A quantum dot of 14 unit cubes in two layers

Layer 1:
A · · ·
B C D E
F G H I

Layer 2:
J · · ·
K L · ·
M N · ·

Layers are stacked along z, with x to the right and y up the page. Bound the lowest eigenvalue λ of the continuum −∇² in the union of A to N, with ψ = 0 on its surface. How much does λ rise when one cube is removed?

Bounds, including those on each rise, are rounded outwards (lower ones down, upper ones up). Gaps and rises come from the printed bounds.

Enlarging the dot lowers λ, so the enclosing 4×3×2 box gives λ ≥ π²(1/16 + 1/9 + 1/4) ≥ 4.180. The ball of the same volume 14, with a radius just under 1.4952, lies lower too (Faber–Krahn), so λ ≥ π²/1.4952² ≥ 4.414. Along a wall-to-wall chord of length ℓ, the kinetic energy is at least π²/ℓ² per unit probability. Summed over the axis-parallel chords through a point, 1/ℓ² is 1/16 + 1/9 + 1/4 = 61/144 in B and F; 1/16 + 1/4 + 1/4 = 9/16 in C and G; 1/9 + 1/4 + 1/4 = 11/18 in K and M; 1/4 + 1/4 + 1/4 = 3/4 in L and N; 1/16 + 1/4 + 1 = 21/16 in D, E, H and I; 1/9 + 1/4 + 1 = 49/36 in A and J. So λ ≥ 61π²/144 ≥ 4.180.

A plane section, which costs at least its own lowest level (certified separately), can replace two of the chords. Each cube then pays for its section and for the chord normal to it.

normal | sections and their lower bounds | a cheapest cube | λ ≥
x | ABFJKM 3.56; CGLN 4.93; DH, EI 12.33 | B: 3.56 + π²/16 | 4.17
y | BCDEKL, FGHIMN 4.69; AJ 12.33 | B: 4.69 + π²/9 | 5.78
z | ABCDEFGHI 3.04; JKLMN 4.69 | A: 3.04 + π²/4 | 5.50

The inscribed 2×2×2 box BCFGKLMN gives λ ≤ 3π²/4 ≤ 7.403. A better trial state mixes the normalized ground states of three boxes, each extended by zero: u₁ on BCFGKLMN (2×2×2, level 7.403), u₂ on BCDEFGHI (4×2×1, level 12.96) and u₃ on ABFJKM (1×3×2, level 13.44). Where they overlap, (∫uᵢuⱼ, ∫∇uᵢ·∇uⱼ) is (0.360, 2.00) for u₁u₂; (0.486, 2.94) for u₁u₃; (0.116, 0.489) for u₂u₃. These are rounded to the safe side, and ψ = 10u₁ + u₂ + u₃ has ∫ψ² ≥ 119.152 and ∫|∇ψ|² ≤ 866.478, so λ ≤ 7.273.

Hersch's method gives each shared face its own number p, and adds p∫ψ² over that face to the energy on one side and −p∫ψ² on the other, which changes nothing in total. Each cube then separates into intervals with these Robin coefficients at their ends (∞ at walls), and λ is at least the lowest cube's level. The table gives each interval's two coefficients and its ground state, with rounded constants and coordinates measured within the cube, and adds up the exact levels, each rounded down.

cube | x ends: ground state | y | z | level ≥
A | (∞, ∞): sin(πx) | (−2.4, ∞): sinh(2.36(1−y)) | (∞, 0): sin(πz/2) | 9.86 − 5.56 + 2.46 = 6.76
B | (∞, 0.1): sin(1.63x) | (0.2, 2.4): sin(1.25(1−y) + 0.48) | (∞, 0): sin(πz/2) | 2.66 + 1.56 + 2.46 = 6.68
C | (−0.1, 2.3): sin(1.05(1−x) + 0.43) | (0.1, ∞): sin(1.63(1−y)) | (∞, 0.3): sin(1.74z) | 1.09 + 2.66 + 3.03 = 6.78
D | (−2.3, 2.4): sinh(2.30(1−x) + 1.9) | (−0.1, ∞): sin(1.50(1−y)) | (∞, ∞): sin(πz) | −5.29 + 2.26 + 9.86 = 6.83
E | (−2.4, ∞): sinh(2.36(1−x)) | (0, ∞): cos(πy/2) | (∞, ∞): sin(πz) | −5.56 + 2.46 + 9.86 = 6.76
F | (∞, −0.1): sin(1.50x) | (∞, −0.2): sin(1.43y) | (∞, 0): sin(πz/2) | 2.26 + 2.05 + 2.46 = 6.77
G | (0.1, 2.4): sin(1.19(1−x) + 0.46) | (∞, −0.1): sin(1.50y) | (∞, 0.3): sin(1.74z) | 1.42 + 2.26 + 3.03 = 6.71
H | (−2.4, 2.4): exp(−2.4x) | (∞, 0.1): sin(1.63y) | (∞, ∞): sin(πz) | −5.76 + 2.66 + 9.86 = 6.76
I | (−2.4, ∞): sinh(2.36(1−x)) | (∞, 0): sin(πy/2) | (∞, ∞): sin(πz) | −5.56 + 2.46 + 9.86 = 6.76
J | (∞, ∞): sin(πx) | (−2.4, ∞): sinh(2.36(1−y)) | (0, ∞): cos(πz/2) | 9.86 − 5.56 + 2.46 = 6.76
K | (∞, 0.2): sin(1.69x) | (0.1, 2.4): sin(1.19(1−y) + 0.46) | (0, ∞): cos(πz/2) | 2.85 + 1.42 + 2.46 = 6.73
L | (−0.2, ∞): sin(1.43(1−x)) | (0.2, ∞): sin(1.69(1−y)) | (−0.3, ∞): sin(1.35(1−z)) | 2.05 + 2.85 + 1.82 = 6.72
M | (∞, −0.2): sin(1.43x) | (∞, −0.1): sin(1.50y) | (0, ∞): cos(πz/2) | 2.05 + 2.26 + 2.46 = 6.77
N | (0.2, ∞): sin(1.69(1−x)) | (∞, −0.2): sin(1.43y) | (−0.3, ∞): sin(1.35(1−z)) | 2.85 + 2.05 + 1.82 = 6.72

Hence λ ≥ 6.68, set by B, which beats the planes' 5.78. Subdividing tightens this. Each row below uses the optimal p on its grid for the lower bound, and Rayleigh–Ritz with piecewise triquadratic functions for the upper one. Graded parts grow as 1:3:5 from both ends.

parts per side | numbers p | functions | lower | upper | gap/upper | time
1 | 21 | 45 | 6.74 | 7.07 | 4.7% | 9 ms
2 equal | 252 | 595 | 6.83 | 6.99 | 2.3% | 30 ms
4 equal | 2352 | 5895 | 6.898 | 6.973 | 1.1% | 0.5 s
4 graded | 2352 | 5895 | 6.917 | 6.969 | 0.75% | 0.5 s
6 graded | 8316 | 21275 | 6.939 | 6.966 | 0.39% | 4.8 s

Removing a cube can only raise λ. The same method encloses the new level, here for seven of the cubes, favouring the well-occupied ones, beside the (uncertified) probability that each held before. Rises are measured from [6.939, 6.966].

removed | probability | lower | upper | rise
B | 14% | 9.63 | 9.92 | 38% to 43%
C | 15% | 10.05 | 10.28 | 44% to 49%
G | 13% | 9.45 | 9.70 | 35% to 40%
H | 0.4% | 7.071 | 7.112 | 1.5% to 2.5%
K | 13% | 9.43 | 9.67 | 35% to 40%
M | 10% | 9.08 | 9.36 | 30% to 35%
N | 11% | 9.32 | 9.57 | 33% to 38%